Ranking 4 shapes of H₆⁵⁺

Shape I: Sites 1–6 are fixed at (0,2,1), (1,1,0), (1,1,2), (2,0,1), (3,1,0) and (4,2,1), in units of 2.2/√3.
Shape II: Sites 1–6 are fixed at (0,1,0), (1,0,1), (2,1,0), (2,3,2), (3,2,1) and (3,2,3), in units of 2.2/√3.
Shape III: Sites 1–6 are fixed at (0,0,0), (0,2,0), (1,1,1), (2,2,0), (3,1,1) and (3,3,1), in units of 2.2/√3.
Shape IV: Sites 1–6 are fixed at (0,1,1), (0,3,1), (1,0,0), (1,2,2), (2,1,1) and (3,2,2), in units of 2.2/√3.
Each site holds a proton. An electron in ℝ³ has H = −½Δ − Σ Zᵢ/rᵢ in atomic units, Zᵢ being the 6 charges and rᵢ its distances to them. How do I, II, III and IV rank by the ground energy E, and by E + U with the nuclear repulsion U?

Bounds are rounded outwards (lower ones down, upper ones up). Differences and the percentage come from the printed bounds.

First, each one's point group, its repulsion, and the upper bound from an atomic orbital exp(−Zᵢrᵢ) on the best site:
I (C₁): U = 6/2.2 + 2/√(19.36/3) + 3/√(38.72/3) + 3/√(53.24/3) + 1/√(77.44/3) is in [5.258581, 5.258582]. Site 2 feels the potential 2/2.2 + 2/2.54 + 1/4.21 ≈ 1.93, and gives E ≤ −2.38.
II (C₂): U = 5/2.2 + 2/√(19.36/3) + 2/√(38.72/3) + 3/√(53.24/3) + 2/4.4 + 1/√(91.96/3) is in [4.964024, 4.964025]. Site 3 feels the potential 2/2.2 + 1/2.54 + 1/3.59 + 1/4.21 ≈ 1.82, and gives E ≤ −2.27.
III (Ci): U = 5/2.2 + 4/√(19.36/3) + 2/√(38.72/3) + 3/√(53.24/3) + 1/√(91.96/3) is in [5.296775, 5.296776]. Site 3 feels the potential 3/2.2 + 1/2.54 + 1/3.59 ≈ 2.04, and gives E ≤ −2.47.
IV (C₁): U = 6/2.2 + 3/√(19.36/3) + 2/√(38.72/3) + 3/√(53.24/3) + 1/4.4 is in [5.404327, 5.404328]. Site 4 feels the potential 3/2.2 + 1/2.54 + 1/3.59 ≈ 2.04, and gives E ≤ −2.47.

By Lieb's monotonicity theorem, E can't fall if none of the 15 distances shrinks. No matching of equal nuclei does that for any two of I, II, III and IV.

Write E = −k²/2. Relative to −½Δ + k²/2, each k/rᵢ has the eigenvalue 1/n on the nth shell of Sturmians (hydrogen orbitals with exponent k) about its site. Raising these to 1/(N+1) past shell N can only strengthen the attraction, and dropping them only weaken it, so finite matrices enclose E (Birman–Schwinger). The table has these enclosures, and how many of the 6 pairs they order.
N | I | II | III | IV | by E | by E+U | time
2 | [−3.67, −1.63] | [−3.65, −1.49] | [−3.67, −1.63] | [−3.68, −1.66] | 0 | 0 | 0.1 s
4 | [−2.78, −2.42] | [−2.64, −2.22] | [−2.80, −2.46] | [−2.83, −2.53] | 0 | 0 | 0.2 s
6 | [−2.707, −2.646] | [−2.538, −2.461] | [−2.737, −2.683] | [−2.775, −2.729] | 4 | 5 | 0.6 s
8 | [−2.697, −2.675] | [−2.525, −2.499] | [−2.727, −2.706] | [−2.766, −2.746] | 6 | 5 | 2.9 s

N = 8 leaves open I/III in E + U. The ground state is invariant under its point group, and the same shells give a floor ρ under the second invariant level. So an invariant Gaussian trial function with variance σ² has Temple's E ≥ ⟨H⟩ − σ²/(ρ − ⟨H⟩).
I: 678 functions (29 s) give E ≤ ⟨H⟩ ≤ −2.688694 and σ² ≤ 4.75×10⁻⁵; with ρ = −2.31, E(I) ≥ −2.688694 − 4.75×10⁻⁵/0.378694 ≥ −2.68882.
III: 339 functions (18 s) give E ≤ ⟨H⟩ ≤ −2.7192159 and σ² ≤ 4.70×10⁻⁵; with ρ = −1.94, E(III) ≥ −2.7192159 − 4.70×10⁻⁵/0.7792159 ≥ −2.719277.

With the best bounds above, the differences in E are III − IV in [0.026, 0.047], I − III in [0.03039, 0.03059] and II − I in [0.163, 0.190]. So IV < III < I < II. The widest enclosure is 12% of the least difference between IV and II, 0.221. The differences in E + U are I − II in [0.104, 0.131], III − I in [0.00761, 0.00780] and IV − III in [0.060, 0.081]. So II < I < III < IV.